Density-matrix bounds for chloroethylene (H₂CCHCl) as it twists about C1–C2, (6e, 6o)

The model geometry is planar Cs, with these bond lengths in Å: C1–C2 1.32; C2–Cl 1.72; C1–H1 1.08; C1–H2 1.08; C2–H3 1.08. Angles: Cl–C2–C1 123°, H1–C1–C2 120°, H2–C1–C2 122°, H3–C2–C1 124°. Dihedral: H1–C1–C2–Cl 180°. From there the two halves turn rigidly about C1–C2, until the dihedral H1–C1–C2–Cl is θ = 180°, 160°, 140°, 125°, 110°, 100° and 90°. At each point H is the Coulomb Hamiltonian of 6 electrons in the 6 natural orbitals of a singlet CASSCF/cc-pVDZ solution, with 13 inner orbitals kept full. This finite model is defined by its integrals in double precision, and its lower bounds say nothing about the continuum.

Orbitals at 180° (main atomic weights):
1: σ(C1–C2); C1 2p 38%, C2 2p 31%
2: σ(C2–Cl); Cl 3p 59%, C2 2p 29%
3: π(C1–C2); C2 2p 50%, C1 2p 50%
4: π*(C1–C2); C1 2p 49%, C2 2p 48%
5: σ*(C2–Cl); Cl 3p 33%, C2 2p 26%, C2 2s 25%
6: σ*(C1–C2); C2 2p 35%, C1 2p 24%, C1 2s 23%

E(θ) is H's lowest singlet eigenvalue, in millihartree (mEh) from −536.960 hartree. The correlation energy will mean its depth below the restricted Hartree–Fock solution of H that is reached from Φ, the closed-shell determinant of these orbitals with most weight in that state. How do the lower bounds hold up along this path, and do MP2 or coupled cluster fall below them?

Energy bounds are rounded outwards (lower ones down, upper ones up), and MP2, CCSD and CCSD(T) energies towards E. The bounds' gaps, and the percentages that follow, come from the printed numbers.

⟨H⟩ is linear in the one- and two-electron density matrices (the moments), so its minimum under conditions that every state obeys is a lower bound, here certified in interval arithmetic. The minimizing moments are called the optimum. With annihilators a, occupations n = a†a and their total N, ⟨B†B⟩ ≥ 0 for any linear combination B of monomials aa (D), a†a† (Q) or a†a (G). For aaa (T1) or a†aa (T2), the three-electron terms cancel in ⟨B†B + BB†⟩ ≥ 0. The moments are spin-invariant, and obey the sum rules ⟨X(N − 6)⟩ = ⟨XS_z⟩ = 0 for X = 1 or a†a.

Full CI gives the trial state Ψ, which is numerically exact, so the gaps below are the lower bounds' own slack.
θ | natural occupations | weight of Φ | correlation energy | E ≤
180° | 1.98 1.98 1.93 0.07 0.02 0.02 | 0.95 | 76.0 | −76.517
160° | 1.98 1.98 1.93 0.07 0.03 0.02 | 0.94 | 76.6 | −68.307
140° | 1.98 1.98 1.92 0.08 0.03 0.02 | 0.94 | 78.4 | −44.045
125° | 1.98 1.97 1.89 0.11 0.03 0.02 | 0.93 | 81.2 | −16.118
110° | 1.98 1.97 1.82 0.18 0.03 0.02 | 0.89 | 86.7 | 18.345
100° | 1.98 1.97 1.64 0.36 0.03 0.01 | 0.80 | 96.3 | 41.728
90° | 1.99 1.97 1.00 1.00 0.03 0.01 | 0.49 | 132 | 53.924

Lower bounds, with each gap as a share of the correlation energy:
θ | DQ | DQG | DQG+T1 | DQG+T1+T2
180° | −302 (297%) | −80.99 (5.9%) | −77.627 (1.5%) | −76.682 (0.22%)
160° | −292 (292%) | −72.87 (6.0%) | −69.425 (1.5%) | −68.472 (0.22%)
140° | −264 (281%) | −48.90 (6.2%) | −45.184 (1.5%) | −44.205 (0.20%)
125° | −229 (262%) | −21.40 (6.5%) | −17.279 (1.4%) | −16.269 (0.19%)
110° | −178.1 (227%) | 12.23 (7.1%) | 17.157 (1.4%) | 18.212 (0.15%)
100° | −135.1 (184%) | 34.67 (7.3%) | 40.521 (1.3%) | 41.622 (0.11%)
90° | −106.2 (121%) | 46.38 (5.7%) | 52.976 (0.72%) | 53.877 (0.036%)
mean seconds | 0.1 | 0.3 | 0.5 | 2.9

Next is the DQG optimum, uncertified. An eigenvalue is the least value of a condition's mean square over B with coefficients of norm 1 (– if above −10⁻⁵).
θ | DQG gap | largest difference from Ψ's occupations | T1 eigenvalue | T2 eigenvalue | gap closed by T1
180° | 4.473 | 0.0068 | −0.0037 | −0.0055 | 75%
160° | 4.563 | 0.0072 | −0.0038 | −0.0056 | 75%
140° | 4.855 | 0.0085 | −0.0040 | −0.0057 | 77%
125° | 5.282 | 0.011 | −0.0042 | −0.0060 | 78%
110° | 6.115 | 0.015 | −0.0047 | −0.0067 | 81%
100° | 7.058 | 0.014 | −0.0053 | −0.0077 | 83%
90° | 7.544 | 0.0032 | −0.0065 | −0.011 | 87%

At 180°, Ψ has the leading weights |222000⟩ 0.946, |220200⟩ 0.027, |202020⟩ 0.0083 (digits are occupations of that point's natural orbitals, in order). The DQG optimum violates T2, for example on orbitals 1 [σ(C1–C2)], 2 [σ(C2–Cl)] and 6 [σ*(C1–C2)]. Take B₁ = a†₂↓a₆↑a₁↑ and B₂ = a†₂↓a₆↑a₂↑ (braces are anticommutators).
rounded mean of | Ψ | DQG
{B₁†, B₁} = n₁↑(1−n₂↓)n₆↑ + (1−n₁↑)n₂↓(1−n₆↑) = n₂↓ − n₁↑n₂↓ + n₁↑n₆↑ − n₂↓n₆↑ | 0.0027 | 0.0016
{B₂†, B₂} = n₂↑(1−n₂↓)n₆↑ + (1−n₂↑)n₂↓(1−n₆↑) | 0.0016 | 0.0011
{B₁†, B₂} = [(1−n₂↓)n₆↑ − n₂↓(1−n₆↑)]a†₁↑a₂↑ = −(n₂↓ − n₆↑)a†₁↑a₂↑ | 0.0017 | 0.0026
In the last column the cross term's size exceeds the Cauchy–Schwarz limit √(0.0016×0.0011) = 0.0013. For B = B₁ − B₂, ⟨B†B + BB†⟩ = 0.0016 + 0.0011 − 2×0.0026 = −0.0025, against 0.0009 in Ψ. Alone, this 2×2 block gives E ≥ −80.92, closing 1.6% of the gap.

That optimum also violates T1, for example on orbitals 2 [σ(C2–Cl)], 3 [π(C1–C2)], 4 [π*(C1–C2)] and 5 [σ*(C2–Cl)]. Take B₁ = a₅↑a₃↓a₃↑ and B₂ = a₄↑a₃↑a₂↓.
rounded mean of | Ψ | DQG
{B₁†, B₁} = n₃↑n₃↓n₅↑ + (1−n₃↑)(1−n₃↓)(1−n₅↑) = 1 − n₃↑ − n₃↓ − n₅↑ + n₃↑n₃↓ + n₃↑n₅↑ + n₃↓n₅↑ | 0.0376 | 0.0391
{B₂†, B₂} = n₂↓n₃↑n₄↑ + (1−n₂↓)(1−n₃↑)(1−n₄↑) | 0.0015 | 0.0008
{B₁†, B₂} = −[n₃↑ + (1−n₃↑)]a†₃↓a†₅↑a₄↑a₂↓ = −a†₃↓a†₅↑a₄↑a₂↓ | 0.0048 | 0.0089
In the last column the cross term's size exceeds the Cauchy–Schwarz limit √(0.0391×0.0008) = 0.0056. For B = B₁ − 3B₂, ⟨B†B + BB†⟩ = 0.0391 + 9×0.0008 − 6×0.0089 = −0.0071, against 0.0223 in Ψ. Alone, this 2×2 block gives E ≥ −80.95, closing 0.9% of the gap.

At 90°, where the DQG gap is largest in mEh, Ψ has the leading weights |222000⟩ 0.487, |220200⟩ 0.486, |211110⟩ 0.0064. The DQG optimum violates T2, for example on orbitals 2 [σ(C2–Cl)], 3, 4 [nonbonding] and 5 [σ*(C2–Cl)]. Take B₁ = a†₃↓a₄↑a₂↑ and B₂ = a†₂↓a₅↑a₂↑.
rounded mean of | Ψ | DQG
{B₁†, B₁} = n₂↑(1−n₃↓)n₄↑ + (1−n₂↑)n₃↓(1−n₄↑) = n₃↓ − n₂↑n₃↓ + n₂↑n₄↑ − n₃↓n₄↑ | 0.4947 | 0.4971
{B₂†, B₂} = n₂↑(1−n₂↓)n₅↑ + (1−n₂↑)n₂↓(1−n₅↑) | 0.0046 | 0.0018
{B₁†, B₂} = −[n₂↑ + (1−n₂↑)]a†₂↓a†₄↑a₅↑a₃↓ = −a†₂↓a†₄↑a₅↑a₃↓ | 0.0355 | 0.0418
In the last column the cross term's size exceeds the Cauchy–Schwarz limit √(0.4971×0.0018) = 0.0299. For B = B₁ − 9B₂, ⟨B†B + BB†⟩ = 0.4971 + 81×0.0018 − 18×0.0418 = −0.1095, against 0.2283 in Ψ. Alone, this 2×2 block gives E ≥ 46.51, closing 1.7% of the gap.

That optimum also violates T1, for example on orbitals 2 [σ(C2–Cl)], 3, 4 [nonbonding] and 5 [σ*(C2–Cl)]. Take B₁ = a₅↓a₅↑a₃↑ and B₂ = a₅↑a₄↓a₂↑.
rounded mean of | Ψ | DQG
{B₁†, B₁} = n₃↑n₅↑n₅↓ + (1−n₃↑)(1−n₅↑)(1−n₅↓) = 1 − n₃↑ − n₅↑ − n₅↓ + n₃↑n₅↑ + n₃↑n₅↓ + n₅↑n₅↓ | 0.4941 | 0.4967
{B₂†, B₂} = n₂↑n₄↓n₅↑ + (1−n₂↑)(1−n₄↓)(1−n₅↑) | 0.0052 | 0.0025
{B₁†, B₂} = −[n₅↑ + (1−n₅↑)]a†₃↑a†₅↓a₄↓a₂↑ = −a†₃↑a†₅↓a₄↓a₂↑ | 0.0355 | 0.0418
In the last column the cross term's size exceeds the Cauchy–Schwarz limit √(0.4967×0.0025) = 0.0352. For B = B₁ − 9B₂, ⟨B†B + BB†⟩ = 0.4967 + 81×0.0025 − 18×0.0418 = −0.0532, against 0.2763 in Ψ. Alone, this 2×2 block gives E ≥ 46.42, closing 0.5% of the gap.

MP2, CCSD (iterated from the CISD amplitudes) and CCSD(T) are floating-point values for the same H, on the restricted Hartree–Fock solution that Φ relaxes to. A value below a lower bound is marked with the first rung that shows it. Unmarked values lie above E.
θ | HOMO–LUMO gap (hartree) | MP2 | CCSD | CCSD(T)
180° | 0.68 | −59.5 | −76.16 | −76.30
160° | 0.66 | −50.9 | −67.95 | −68.08
140° | 0.62 | −25.0 | −43.67 | −43.81
125° | 0.56 | 5.7 | −15.72 | −15.87
110° | 0.47 | 46.7 | 18.78 | 18.59
100° | 0.39 | 82.7 | 42.19 | 41.812
90° | 0.31 | 133.5 | 53.857 < DQG+T1+T2 | 49.9 < DQG+T1
CCSD is below this H's exact energy at 90°, by at least 53.877 − 53.857 = 0.02 mEh (0.015% of the correlation energy). CCSD(T) is below this H's exact energy at 90°, by at least 53.877 − 49.9 = 3.977 mEh (3.0% of the correlation energy).

One point's lower bound and another's upper bound enclose E(90°) − E(180°), which the trial energies put at 130.441.
conditions | at least | at most | width over that
DQG | 46.38 − (−76.517) = 122.897 | 53.924 − (−80.99) = 134.914 | 9.2%
DQG+T1 | 52.976 − (−76.517) = 129.493 | 53.924 − (−77.627) = 131.551 | 1.6%
DQG+T1+T2 | 53.877 − (−76.517) = 130.394 | 53.924 − (−76.682) = 130.606 | 0.16%
DQG proves that 180° is the lowest of these points in this orbital space, whereas DQ cannot rule out 160°, 140°, 125°, 110°, 100° or 90°.